Flux 0 or π in the Hubbard model on the diamond chain

Spin-½ electrons move on an infinite one-dimensional lattice with sites A, B and C in each cell. Each cell's bonds, with the far end's cell offset in brackets, are A–B, A–C, B–A(1), C–A(1). Coordination numbers are 4 for A, and 2 for B and C.

  H = −Σ_bonds t T_ij + Σ_sites U d_i,

with T_ij = Σ_σ (c†_iσ c_jσ + h.c.), n_i = n_i↑ + n_i↓ and d_i = n_i↑ n_i↓. Here t = 1 and U = 2. In a second model t has the opposite sign on A–C, in every cell. Which has the lower ground-state energy per site e, at n = 1/6, 1/3, 2/3, 5/6 and 1 electrons per site?

Bounds are rounded outwards (lower ones down, upper ones up). Gaps come from the printed numbers.

Only the product of signs around a ring matters. The mean diagonal element of the k-th power of the matrix −t_ij sums closed walks of k steps. For k = 2 to 6 it is 8/3, 0, 16, 0 and 320/3 in the first model, and 8/3, 0, 32/3, 0 and 128/3 in the second, so rings of four sites tell them apart.

Lower bounds come from Anderson's argument. In a symmetry-averaged state equivalent terms have equal means, so one cell of H − μ Σ n_i has the same mean as any cluster operator h with the same total coefficient for each type of term. That mean is at least the lowest level of h over all particle numbers. The equivalent sites are B ~ C. In the second model the symmetries may change signs of c, so within a type a hopping on a reversed bond counts with a minus sign. The coefficients are optimized on the sites A0 B0 C0 A1, and then on A0 B0 C0 A1 B1 C1 A2, there with T_ij and S_i·S_j allowed on further pairs (S_i the spin at i), in 3 s a point. Sites are named by position, so B1 is site B of cell 1. Upper bounds are from matrix-product states of bond dimension up to 56. The gap between the two is given relative to the energy that the upper bound gains over uncorrelated sites, filled at random so as to minimize just the on-site terms. These have energy 0.

For the first model at n = 2/3, with sites numbered from 1 as listed, the coefficients on four sites, at μ = 0.42, round to
  h = −4(T_12 + T_13 + T_24 + T_34)/4 + 2(d_1 + d_4)/2 + 4(d_2 + d_3)/2 − 0.42(n_1 + n_4)/2 − 0.84(n_2 + n_3)/2.
With 0, 1, 2, … electrons the lowest levels are about 0.00, −2.32, −4.337, −4.326, −4.337, −3.71, −2.65, 0.26, 3.48. The proved minimum gives e ≥ [−4.3368 + 0.42 × 2]/3 = −1.1656.

For the second, the coefficients on four sites, at μ = −1.16, round to
  h = −T_12 + T_13 − T_24 − T_34 + d_1 + d_4 + 2 d_2 + 2 d_3 + 0.58 n_1 + 0.58 n_4 + 1.16 n_2 + 1.16 n_3.
The levels are about 0.00, −0.57, −1.147, −1.146, −1.07, 1.92, 4.98, 8.97, 12.96. The proved minimum gives e ≥ [−1.1473 − 1.16 × 2]/3 ≥ −1.1558. A separate certificate, not shown, has less rounded coefficients, and its own minimum over all particle numbers gives −1.1554.

The table's other lower bounds, including all those on 7 sites, come from separate certificates that are not shown. Unless stated otherwise, what follows uses the better lower bound in each row.
n | model | lower bound, 4 sites | lower bound, 7 sites | upper bound | gap
1/6 | first | −0.4715 | −0.4643 | −0.4486 | 3.5%
1/6 | second | −0.3334 | −0.3334 | −0.3333 | 0.030%
1/3 | first | −0.8988 | −0.8431 | −0.7998 | 5.4%
1/3 | second | −0.6667 | −0.6667 | −0.6666 | 0.015%
2/3 | first | −1.1656 | −1.0695 | −1.0148 | 5.4%
2/3 | second | −1.1554 | −1.1290 | −1.1267 | 0.20%
5/6 | first | −1.0956 | −0.9975 | −0.9293 | 7.3%
5/6 | second | −1.3346 | −1.0871 | −1.0559 | 3.0%
1 | first | −1.0231 | −0.9018 | −0.8502 | 6.1%
1 | second | −1.4372 | −0.9700 | −0.9642 | 0.60%

The second energy minus the first lies, at
  n = 1/6: between −0.3334 + 0.4486 = 0.1152 and −0.3333 + 0.4643 = 0.131, so the first model is lower.
  n = 1/3: between −0.6667 + 0.7998 = 0.1331 and −0.6666 + 0.8431 = 0.1765, so the first model is lower.
  n = 2/3: between −1.1290 + 1.0148 = −0.1142 and −1.1267 + 1.0695 = −0.0572, so the second model is lower.
  n = 5/6: between −1.0871 + 0.9293 = −0.1578 and −1.0559 + 0.9975 = −0.0584, so the second model is lower.
  n = 1: between −0.9700 + 0.8502 = −0.1198 and −0.9642 + 0.9018 = −0.0624, so the second model is lower.
The 4-site bounds already decide n = 1/6 and 1/3. By continuity the two energies cross between n = 1/3 and 2/3.